Proving the ground-state spin of a seven-site cluster with 11 bonds as a hopping varies

The seven sites have one orbital each, and the 11 bonds are 1–2–3–4–5, 6–7, 1–7, 2–4, 2–5, 2–7, 4–6 and 4–7. The Hamiltonian is H = −t Σ hᵢⱼ + U Σ nᵢ↑nᵢ↓, where hᵢⱼ = Σσ (c†ᵢσ cⱼσ + h.c.) hops along a bond. Here t = 1 and U = 12, so energies are in units of t.

Let H(λ) be this Hamiltonian with the hopping on 2–7 and 4–7 multiplied by λ. E(S) is the finite model's lowest energy with four electrons and total spin S. Which spin is lowest at each point of 1 ≤ λ ≤ 2.4?

Lower bounds are rounded down, intervals where the spin is proved are rounded inwards, and those that contain a crossing outwards. Percentages come from the printed intervals.

Values on a grid prove nothing in between, but each E is a minimum of functions linear in λ, and so is concave. It therefore lies above the chord through any two lower bounds, between their points, and below the straight line ⟨H(λ)⟩ of any one trial state, whose slope is that state's hopping energy on the scaled bonds per unit λ. The lower bounds below come from verified Cholesky factorizations (the numbers of multiplets are 196 for S = 0 and 210 for S = 1; 0.3 s in all), and the lines from the lowest state at each point, rounded upwards.

λ | E(0) ≥ | line above E(0) | E(1) ≥ | line above E(1) | other spins ≥
1 | −6.4837 | −5.4257 − 1.0579λ | −6.4574 | −5.3678 − 1.0894λ | −4.9796
1.3 | −6.8333 | −5.1883 − 1.2653λ | −6.8187 | −5.1159 − 1.3097λ | −5.1539
1.5 | −7.0982 | −5.0265 − 1.381λ | −7.0928 | −4.9498 − 1.4285λ | −5.2911
1.6 | −7.2390 | −4.9457 − 1.4332λ | −7.2384 | −4.8683 − 1.4812λ | −5.3653
1.7 | −7.3848 | −4.865 − 1.4821λ | −7.3890 | −4.7877 − 1.53λ | −5.4430
2 | −7.8495 | −4.6247 − 1.6123λ | −7.8678 | −4.5517 − 1.658λ | −5.6950
2.4 | −8.5243 | −4.3077 − 1.7568λ | −8.5598 | −4.2463 − 1.7972λ | −6.0685

The lines above E(1) from λ = 2 and 2.4 meet at λ ≈ 2.19397, at a height of −8.1893. The nearest rival chord, under E(0), is at −8.1767 there and clears both ends too, so S = 1 on that whole interval. Between λ = 1.3 and 1, the chord under E(1) minus the line −5.1883 − 1.2653λ above E(0) goes from 0.01449 to −0.0038, which gives S = 0 from 1.3 down to 1.063. Between λ = 1.7 and 1.6, the chord under E(0) minus the line −4.7877 − 1.53λ above E(1) goes from 0.0039 to −0.0033, which gives S = 1 from 1.7 down to 1.646. The points were chosen one at a time, each near the middle of a long stretch that was still open. Using every interval's chords and the lines from its two ends, they decide this much:

point added | proved | share of the range left open
1 and 2.4 | S = 0 on (1, 1.05); S = 1 on (2.3, 2.4) | 89%
1.5 | S = 0 on (1, 1.12) and (1.46, 1.52); S = 1 on (2.24, 2.4) | 76%
2 | S = 0 on (1, 1.12) and (1.46, 1.53); S = 1 on (1.89, 2.4) | 50%
1.7 | S = 0 on (1, 1.12) and (1.46, 1.55); S = 1 on (1.66, 2.4) | 32%
1.3 | S = 0 on (1, 1.55); S = 1 on (1.66, 2.4) | 7.9%
1.6 | S = 0 on (1, 1.605); S = 1 on (1.634, 2.4) | 2.1%

The singlet and the triplet cross somewhere in 1.605 ≤ λ ≤ 1.634. At λ = 1.6 their lines' slopes are −1.4332 and −1.4812, so raising λ favours the triplet.